Density-matrix conditions for a 12-site piece of the triangular lattice in the extended Hubbard model

The sites, with one orbital each, lie on a triangular grid:

     1
   2   3       4
 5       6   7   8
   9  10      11
    12

The 16 nearest-neighbour bonds are 1–2–3, 6–7–8, 9–10, 1–3, 2–5, 3–6, 4–7, 4–8, 5–9, 6–10, 7–11, 8–11, 9–12 and 10–12. The Hamiltonian is H = −t Σ hᵢⱼ + U Σ nᵢ↑nᵢ↓ + V Σ (nᵢ − 1)(nⱼ − 1), where hᵢⱼ = Σσ (c†ᵢσ cⱼσ + h.c.) hops along a bond. Here t = 1, U = 8 and V = 1.5 on the bonds, so energies are in units of t.

We bound E₀, the lowest energy of this finite lattice model with 12 electrons and any spin, by minimizing ⟨H⟩ under conditions that every two-electron density matrix obeys. The dual solutions are verified in interval arithmetic.

Bounds are rounded outwards (lower ones down, upper ones up, after a tiny safety margin that can shift even round values). Gaps, gains and their percentages come from the printed numbers.

The one-electron levels are −2.815, −2.445, −2, −1.039, −0.100, 0, 1 (three times), 1.459, 1.736 and 2.205, so 12 free electrons close a shell below a gap of 1.000. The best determinant found, which breaks spin symmetry with |n↑ − n↓| up to 0.91, gives E₀ ≤ −3.904 and a Lanczos vector of spin 0 over 853,776 determinants gives E₀ ≤ −5.066, a correlation energy of 1.162.

Averaged over spin rotations and the four permutations of the sites that preserve H, the one- and two-electron density matrices have 2169 distinct entries, which fix ⟨H⟩ and are tied by ⟨Σnᵢ⟩ = 12 and ⟨c†c(Σnᵢ − 12)⟩ = 0. Condition D asks for ⟨A†A⟩ ≥ 0 for every combination A of products cc, which gives blocks of 78 singlet and 66 triplet pairs. Alone, it lets all 66 electron pairs take the ground state of two electrons with the one-body terms divided by 11, after the products of charges are expanded. That energy is at least −1.2735 for a singlet and −1.2727 for a triplet, so E₀ ≥ 24 + 66×(−1.2735) = −60.0510. This puts 6.81 electrons in one orbital.

Q does the same for c†c†, and G for c†c less a constant, with 144 charge and 144 spin operators. T1 and T2 ask for ⟨A†A + AA†⟩ ≥ 0 with A made of ccc or of c†cc, in which three-electron terms cancel. Here their terms lie on at most two sites or on one of the 21 connected triples. Symmetry splits the blocks further.

conditions | largest block | seconds | E₀ ≥ | gap/correlation energy
DQ | 43 | 3.0 | −24.001 | 1630%
DG | 74 | 5.4 | −6.271 | 104%
DQG | 74 | 6.3 | −6.049 | 85%
DQG + T1 | 88 | 8.0 | −5.682 | 53%
DQG + T2 terms within a bond | 74 | 10 | −5.952 | 76%
DQG + T2 terms on any two sites | 206 | 13 | −5.624 | 48%
DQG + T1 + T2 | 272 | 24 | −5.417 | 30%

The optima found violate the missing conditions by these lowest eigenvalues, for A with a unit vector of coefficients over distinct products of spin orbitals.

optimum | Q (singlet, triplet) | G (charge, spin) | T1 (spin ½, 3/2) | T2 (spin ½, 3/2)
D | −4.9, −4.9 | −29, −34 | −4.8, −2.1 | −19, −19
DQ | imposed | −2.0, −1.6 | −0.50, −0.50 | −2.0, −1.6
DG | −0.12, −0.036 | imposed | −0.12, −0.045 | −0.14, −0.077
DQG | imposed | imposed | −0.064, −0.051 | −0.085, −0.080
DQG + T1 | imposed | imposed | imposed | −0.041, −0.043

A most violated T2 operator at the DQG optimum has 1%, 60% and 39% of its weight on one, two and three sites. Of the 0.632 that T1 and T2 gain together, T1 alone brings 58% and T2 within bonds 15%. Taking one block out of DQG lowers its unrounded bound by 17.951 for G's charge block, 0.584 for G's spin block, 0.226 for D's singlets, 0.207 for Q's singlets and 0.001 for Q's triplets, and by under 0.001 for D's triplets. Some of the uncertified optimal moments compare with the symmetry-averaged trial state's as follows.

moment | DQ | DQG | all five | trial state
⟨n₁⟩ | 1.000 | 0.999 | 0.996 | 0.979
⟨n₂⟩ | 1.000 | 0.996 | 1.000 | 1.008
⟨n₃⟩ | 1.000 | 0.993 | 0.997 | 1.008
⟨n₄⟩ | 1.000 | 0.999 | 0.982 | 0.980
⟨n₅⟩ | 1.000 | 1.015 | 1.011 | 1.006
⟨n₁↑n₁↓⟩ | 0.000 | 0.044 | 0.043 | 0.040
⟨n₂↑n₂↓⟩ | 0.000 | 0.058 | 0.063 | 0.059
⟨n₃↑n₃↓⟩ | 0.000 | 0.056 | 0.063 | 0.058
⟨n₄↑n₄↓⟩ | 0.000 | 0.043 | 0.035 | 0.034
⟨n₅↑n₅↓⟩ | 0.000 | 0.064 | 0.064 | 0.055
⟨h₁₂⟩ | 0.000 | 0.634 | 0.584 | 0.690
⟨h₁₃⟩ | 0.000 | 0.679 | 0.662 | 0.707
⟨h₂₃⟩ | 0.000 | 0.532 | 0.458 | 0.166
⟨h₂₅⟩ | 0.000 | 0.789 | 0.799 | 0.739
⟨h₃₆⟩ | 0.000 | 0.733 | 0.742 | 0.686
⟨S₁·S₂⟩ | 0.000 | −0.290 | −0.235 | −0.352
⟨S₁·S₃⟩ | 0.000 | −0.325 | −0.299 | −0.366
⟨S₂·S₃⟩ | 0.000 | −0.146 | −0.110 | 0.094
⟨S₂·S₅⟩ | 0.000 | −0.389 | −0.395 | −0.405
natural occupation 5 | 1.000 | 1.257 | 1.219 | 1.121
natural occupation 6 | 1.000 | 1.088 | 1.003 | 1.000
natural occupation 7 | 1.000 | 0.720 | 0.827 | 0.946
natural occupation 8 | 1.000 | 0.638 | 0.714 | 0.874

As the electron number N varies, the first three rungs give these lower bounds.

N | best determinant | trial spin | E₀ ≤ | DQ | DG | DQG | last gap/correlation energy
8 | −8.192 | 0 | −10.482 | −15.796 | −11.467 | −11.438 | 42%
9 | −8.294 | 1/2 | −10.653 | −18.122 | −11.738 | −11.678 | 43%
10 | −7.082 | 0 | −9.429 | −20.239 | −11.073 | −10.991 | 67%
11 | −5.589 | 1/2 | −7.471 | −22.175 | −9.341 | −9.251 | 95%
12 | −3.904 | 0 | −5.066 | −24.001 | −6.271 | −6.049 | 85%
13 | 2.541 | 1/2 | 1.177 | −14.700 | −1.711 | −0.770 | 143%
14 | 9.145 | 1 | 7.838 | −5.253 | 4.004 | 5.983 | 142%